A sum of squares for the transverse-field Ising model on a graph of eight sites and nine bonds

Each site has a spin ½ with Pauli matrices X, Y, Z, and a string is a product of these. Enclose the lowest eigenvalue E₀ of
  (a) H = Z₁Z₂ + Z₂Z₃ + Z₂Z₄ + 2Z₂Z₅ + Z₃Z₅ + 2Z₃Z₆ + Z₄Z₅ + 2Z₄Z₇ + Z₅Z₈ − 2X₁ − 2X₂ − 2X₃ − 2X₄ − 2X₅ − 3X₆ − 3X₇ − 2X₈
  (b) H = Z₁Z₂ + Z₂Z₃ + Z₂Z₄ + Z₂Z₅ + Z₃Z₅ + 2Z₃Z₆ + Z₄Z₅ + 2Z₄Z₇ + Z₅Z₈ − X₁ − X₂ − X₃ − X₄ − X₅ − X₆ − X₇ − X₈

Bounds are rounded outwards (lower ones down, upper ones up). Unless stated otherwise, percentages come from the rounded numbers as printed.

(a) Giving each term its own lowest eigenvalue, E₀ ≥ −30. The aim is to write the energy as a constant plus squares A†A, whose means cannot be negative. H is unchanged by the site permutations (1 8)(2 5) and (3 4)(6 7). Average the ground state over the group that these generate, and write ≃ between operators that then have equal means. Then H ≃ 2Z₁Z₂ + 4Z₂Z₃ + 2Z₂Z₅ + 4Z₃Z₆ − 4X₁ − 4X₂ − 4X₃ − 6X₆. In A†A, two strings with real coefficients leave a cross term only if they commute, and a relative factor i reverses that. Take
  A₁ = 9 + Z₁Z₂ − 8X₁ − Z₁Z₄ − Z₁Z₅
    A₁² = 148 + 18Z₁Z₂ − 144X₁ − 18Z₁Z₄ − 18Z₁Z₅ − 2Z₂Z₄ − 2Z₂Z₅ + 2Z₄Z₅ ≃ 148 + 18Z₁Z₂ − 144X₁ − 18Z₁Z₃ − 18Z₁Z₅ − 2Z₂Z₅
  A₂ = 3 + Z₂Z₄ + Z₄Z₅ − 3X₄ + iZ₄Y₇
    A₂†A₂ = 21 + 6Z₂Z₄ + 6Z₄Z₅ − 18X₄ + 2Z₂Z₅ − 6Y₄Y₇ ≃ 21 + 12Z₂Z₃ − 18X₃ + 2Z₂Z₅ − 6Y₃Y₆
  A₃ = 6Z₃ + 12Z₆ − 2iY₃ − 9iY₆
    A₃†A₃ = 265 + 144Z₃Z₆ − 24X₃ − 216X₆ + 36Y₃Y₆
  A₄ = 3Z₂ + 2Z₃ + Z₄ + 9Z₅ + 3Z₈ − 8iY₅
    A₄†A₄ = 168 + 12Z₂Z₃ + 6Z₂Z₄ + 54Z₂Z₅ + 18Z₂Z₈ + 4Z₃Z₄ + 36Z₃Z₅ + 12Z₃Z₈ + 18Z₄Z₅ + 6Z₄Z₈ + 54Z₅Z₈ − 144X₅ ≃ 168 + 72Z₂Z₃ + 54Z₂Z₅ + 18Z₁Z₅ + 4Z₃Z₄ + 18Z₁Z₃ + 54Z₁Z₂ − 144X₂
Let W = A₁² + 6A₂†A₂ + A₃†A₃ + A₄†A₄, and compare it with the energy term by term:
operator | coefficient in W | in 36H
Z₁Z₂ | 18 + 54 = 72 | 72
Z₂Z₃ | 6·12 + 72 = 144 | 144
Z₂Z₅ | −2 + 6·2 + 54 = 64 | 72
Z₃Z₆ | 144 | 144
X₁ | −144 | −144
X₂ | −144 | −144
X₃ | 6·(−18) − 24 = −132 | −144
X₆ | −216 | −216
Z₁Z₃ | −18 + 18 = 0 | 0
Z₁Z₅ | −18 + 18 = 0 | 0
Y₃Y₆ | 6·(−6) + 36 = 0 | 0
Z₃Z₄ | 4 | 0
1 | 148 + 6·21 + 265 + 168 = 707 | 0
So 36H ≃ W − 707 + 8Z₂Z₅ − 12X₃ − 4Z₃Z₄. As ⟨W⟩ ≥ 0 and no string's mean exceeds 1 in size, E₀ ≥ (−707 − 8 − 12 − 4)/36 = −731/36 ≥ −20.3056.

For an upper bound, take these blocks side by side (unnormalized, with Z = 1 on ↑):
  |↑⟩ + |↓⟩ on site 1, with ⟨X₁⟩ = 1, ⟨Z₁⟩ = 0
  2|↑↑↑⟩ + 2|↑↑↓⟩ + 4|↑↓↑⟩ + 3|↑↓↓⟩ + 3|↓↑↑⟩ + 4|↓↑↓⟩ + 2|↓↓↑⟩ + 2|↓↓↓⟩ on sites 2, 5 and 8, with ⟨X₂⟩ = ⟨X₅⟩ = 28/33, ⟨Z₂⟩ = ⟨Z₅⟩ = 0, ⟨X₈⟩ = 32/33, ⟨Z₂Z₅⟩ = −17/33, ⟨Z₅Z₈⟩ = −7/33
  2|↑↑⟩ + 3|↑↓⟩ + 3|↓↑⟩ + 2|↓↓⟩ on sites 3 and 6, with ⟨X₃⟩ = ⟨X₆⟩ = 12/13, ⟨Z₃⟩ = 0, ⟨Z₃Z₆⟩ = −5/13
  2|↑↑⟩ + 3|↑↓⟩ + 3|↓↑⟩ + 2|↓↓⟩ on sites 4 and 7, with ⟨X₄⟩ = ⟨X₇⟩ = 12/13, ⟨Z₄⟩ = 0, ⟨Z₄Z₇⟩ = −5/13
A term's mean is the product of its parts' means in the blocks. This gives ⟨H⟩ = 2·(−17/33) + 2·(−5/13) + 2·(−5/13) − 7/33 − 2 − 2·(28/33) − 2·(12/13) − 2·(12/13) − 2·(28/33) − 3·(12/13) − 3·(12/13) − 2·(32/33) = −8299/429 ≤ −19.3449.

Hence −20.3056 ≤ E₀ ≤ −19.3449, a gap of 5.0% of the trial energy's depth below the spectrum's mean (at 0). Numerically (uncertified) E₀ ≈ −19.7576, so the lower bound has 57% of the slack. Of the unrounded lower bound's slack in the ground state, in shares rounded to add up, the squares in turn hold 11%, 10%, 10%, 18%, and the leftover terms 51%.

(b) Term by term, E₀ ≥ −19. Average as before. Then H ≃ 2Z₁Z₂ + 4Z₂Z₃ + Z₂Z₅ + 4Z₃Z₆ − 2X₁ − 2X₂ − 2X₃ − 2X₆. Take
  A₁ = 3 + 3Z₂Z₃ + 3Z₂Z₅ + 3Z₃Z₅ − 2X₃
    A₁² = 40 + 36Z₂Z₃ + 36Z₂Z₅ + 36Z₃Z₅ − 12X₃ − 12Z₂X₃Z₅ ≃ 40 + 72Z₂Z₃ + 36Z₂Z₅ − 12X₃ − 12Z₂X₃Z₅
  A₂ = 4 + 3Z₅Z₈ − 3X₈ − iY₅Z₈
    A₂†A₂ = 35 + 24Z₅Z₈ − 24X₈ − 6X₅ + 6Y₅Y₈ ≃ 35 + 24Z₁Z₂ − 24X₁ − 6X₂ + 6Y₁Y₂
  A₃ = 4 + 3Z₃Z₅ − 6X₃ + 4iZ₂Y₃ + 3iZ₃Y₆
    A₃†A₃ = 86 + 24Z₃Z₅ − 48X₃ + 24Z₂X₃Z₅ + 48Z₂Z₃ − 36Y₃Y₆ ≃ 86 + 72Z₂Z₃ − 48X₃ + 24Z₂X₃Z₅ − 36Y₃Y₆
  A₄ = 3 + 2Z₂Z₃ − 3X₂ + iY₁Z₂
    A₄†A₄ = 23 + 12Z₂Z₃ − 18X₂ − 6Y₁Y₂
  A₅ = 4Z₃ + 4Z₆ − iY₃ − 2iY₆
    A₅†A₅ = 37 + 32Z₃Z₆ − 8X₃ − 16X₆ + 4Y₃Y₆
Let W = 2A₁² + 6A₂†A₂ + A₃†A₃ + 6A₄†A₄ + 9A₅†A₅:
operator | in W | in 72H
Z₁Z₂ | 6·24 = 144 | 144
Z₂Z₃ | 2·72 + 72 + 6·12 = 288 | 288
Z₂Z₅ | 2·36 = 72 | 72
Z₃Z₆ | 9·32 = 288 | 288
X₁ | 6·(−24) = −144 | −144
X₂ | 6·(−6) + 6·(−18) = −144 | −144
X₃ | 2·(−12) − 48 + 9·(−8) = −144 | −144
X₆ | 9·(−16) = −144 | −144
Z₂X₃Z₅ | 2·(−12) + 24 = 0 | 0
Y₁Y₂ | 6·6 + 6·(−6) = 0 | 0
Y₃Y₆ | −36 + 9·4 = 0 | 0
1 | 2·40 + 6·35 + 86 + 6·23 + 9·37 = 847 | 0
So 72H ≃ W − 847. As ⟨W⟩ ≥ 0, E₀ ≥ −847/72 ≥ −11.7639.

For an upper bound, take these blocks side by side:
  2|↑↑⟩ + |↑↓⟩ + 4|↓↑⟩ + |↓↓⟩ on sites 1 and 2, with ⟨X₁⟩ = ⟨Z₂⟩ = 9/11, ⟨X₂⟩ = 6/11, ⟨Z₁Z₂⟩ = −6/11
  |↑↑⟩ + |↑↓⟩ + 7|↓↑⟩ + 2|↓↓⟩ on sites 3 and 6, with ⟨X₃⟩ = 18/55, ⟨Z₃⟩ = −51/55, ⟨X₆⟩ = 6/11, ⟨Z₃Z₆⟩ = −9/11
  |↑↑⟩ + |↑↓⟩ + 7|↓↑⟩ + 2|↓↓⟩ on sites 4 and 7, with ⟨X₄⟩ = 18/55, ⟨Z₄⟩ = −51/55, ⟨X₇⟩ = 6/11, ⟨Z₄Z₇⟩ = −9/11
  2|↑↑⟩ + 4|↑↓⟩ + |↓↑⟩ + |↓↓⟩ on sites 5 and 8, with ⟨X₅⟩ = 6/11, ⟨Z₅⟩ = ⟨X₈⟩ = 9/11, ⟨Z₅Z₈⟩ = −6/11
This gives ⟨H⟩ = −6/11 + (9/11)·(−51/55) + (9/11)·(−51/55) + (9/11)·(9/11) + (−51/55)·(9/11) + 2·(−9/11) + (−51/55)·(9/11) + 2·(−9/11) − 6/11 − 9/11 − 6/11 − 18/55 − 18/55 − 6/11 − 6/11 − 6/11 − 9/11 = −6777/605 ≤ −11.2016.

Hence −11.7639 ≤ E₀ ≤ −11.2016, a gap of 5.0% of the trial energy's depth below the spectrum's mean (at 0). Numerically E₀ ≈ −11.3539, so the lower bound has 73% of the slack. The squares hold 21%, 1%, 30%, 43%, 5%.